A parabolic quantum dot with Dresselhaus coupling in a magnetic field

An electron in the continuum plane has H = ½π² + ½r² + 0.75(σ_xπ_x − σ_yπ_y) + σ_z, with π = p + 0.75(−y, x) for a field B = 1.5, Pauli matrices σ and ħ = m = e = 1. Enclose E, the lowest level with J = L_z − σ_z/2 = −1/2.

Bounds, including intermediate ones, are rounded outwards (lower ones down, upper ones up). Relative gaps and percentages come from the printed numbers.

The Fock–Darwin frequencies are Ω = √(1 + 0.5625) = 1.25 and Ω ± B/2 = 2 and 0.5. With n₊ and n₋ circular quanta, L_z = n₊ − n₋ and the energy is 1.25 + 2n₊ + ½n₋ + σ_z. The coupling raises n₊ while turning ↓ to ↑, with the squared element (0.75·2)²(n₊ + 1)/1.25 = 1.8(n₊ + 1), and raises n₋ while turning ↑ to ↓, with 0.1125(n₋ + 1). The sector is a chain with energies aᵢ and bonds bᵢ from i to i + 1:
i | n₊, n₋, spin | aᵢ | bᵢ²
0 | 0, 0, ↑ | 2.25 | 0.1125
1 | 0, 1, ↓ | 0.75 | 1.8
2 | 1, 1, ↑ | 4.75 | 0.225
3 | 1, 2, ↓ | 3.25 | 3.6
4 | 2, 2, ↑ | 7.25 | 0.3375
5 | 2, 3, ↓ | 5.75 | 5.4
6 | 3, 3, ↑ | 9.75 | 0.45
7 | 3, 4, ↓ | 8.25 | 7.2

Read as a gauge field, the coupling costs 0.5625, and the diamagnetic inequality gives H ≥ 1 − 0.5625 − 1 = −0.5625. Completing a square on each mode instead leaves 1.25 − 1 − 0.9 for ↓ and 1.25 + 1 − 0.225 for ↑, so H ≥ −0.65.

Cutting the chain gives upper bounds. For lower bounds, Cauchy–Schwarz trades each bond b of the tail for shifts −w and −b²/w of its two sites. If the tail then stays above ε, there are at most as many levels below ε as negative pivots dᵢ = aᵢ − ε − bᵢ²/dᵢ₊₁.

Keep 3 sites, with w alternating between 0.11 and 0.72 from b₂ on. Site 3 becomes 3.25 − 0.72 − 0.225/0.11 ≥ 0.4845, and site 4 becomes 7.25 − 0.11 − 3.6/0.72 ≥ 2.1400. Every two sites these rise by 1.5 and 0. At ε = 0.2800:
  d₂ = 4.47 − 0.11 ≈ 4.36
  d₁ = 0.47 − 1.8/4.36 ≈ 0.057156
  d₀ = 1.97 − 0.1125/0.057156 ≈ 0.0017
With no negative pivots, E ≥ 0.2800. The plain cut at ε = 0.2892 has
  d₂ = 4.4608
  d₁ = 0.4608 − 1.8/4.4608 ≈ 0.057285
  d₀ = 1.9608 − 0.1125/0.057285 ≈ −0.0031
With one negative pivot, E ≤ 0.2892.

Keep 6 sites, with w alternating between 0.72 and 0.063 from b₅ on. Site 6 becomes 9.75 − 0.063 − 5.4/0.72 ≥ 2.1870000, and site 7 becomes 8.25 − 0.72 − 0.45/0.063 ≥ 0.3871428. Every two sites these rise by 0 and 0.71. At ε = 0.2815581:
  d₅ = 5.4684419 − 0.72 ≈ 4.7484
  d₄ = 6.9684419 − 0.3375/4.7484 ≈ 6.89737
  d₃ = 2.9684419 − 3.6/6.89737 ≈ 2.446504
  d₂ = 4.4684419 − 0.225/2.446504 ≈ 4.3764739
  d₁ = 0.4684419 − 1.8/4.3764739 ≈ 0.05715189
  d₀ = 1.9684419 − 0.1125/0.05715189 ≈ 0.0000031
With no negative pivots, E ≥ 0.2815581. The plain cut at ε = 0.2815604 has
  d₅ = 5.4684396
  d₄ = 6.9684396 − 0.3375/5.46844 ≈ 6.9067218
  d₃ = 2.9684396 − 3.6/6.9067218 ≈ 2.44720824
  d₂ = 4.4684396 − 0.225/2.44720824 ≈ 4.3764980985
  d₁ = 0.4684396 − 1.8/4.3764980985 ≈ 0.0571518628
  d₀ = 1.9684396 − 0.1125/0.0571518628 ≈ −0.00000018
With one negative pivot, E ≤ 0.2815604.

In exact arithmetic, with gaps relative to the oscillator energy 1.25:
sites | first w | lower | upper | relative gap | seconds
1 | 2.3 | −0.1 | 2.3 | 1.9 | 0.02
2 | 0.72 | −0.02 | 0.68 | 0.56 | 0.04
3 | 0.11 | 0.2800 | 0.2892 | 0.0074 | 0.04
4 | 0.72 | 0.2808 | 0.2830 | 0.0018 | 0.04
5 | 0.072 | 0.281557 | 0.281575 | 1.4e-5 | 0.05
6 | 0.72 | 0.2815581 | 0.2815604 | 1.8e-6 | 0.04
8 | 0.72 | 0.2815586814 | 0.2815586826 | 9.6e-10 | 0.04

The eigenstate's weights on sites 0 to 5 are about 0.0258, 0.8874, 0.0834, 0.0031, 2.4e-4 and 3.3e-6 (uncertified). They give ⟨σ_z⟩ ≈ −0.781. Second-order perturbation theory from site 1 gives 0.75 − 0.1125/1.5 − 1.8/4 ≈ 0.2250, which is below the best lower bound by 4.5% of 1.25.

The lowest level at six values of J:
J | without the coupling | lower | upper
3/2 | 2.25 | 1.48700 | 1.48701
1/2 | 0.25 | −0.16235 | −0.16234
−1/2 | 0.75 | 0.28155 | 0.28156
−3/2 | 1.25 | 0.72837 | 0.72838
−5/2 | 1.75 | 1.17769 | 1.17770
−7/2 | 2.25 | 1.62918 | 1.62919
Of these, J = 1/2 is the lowest.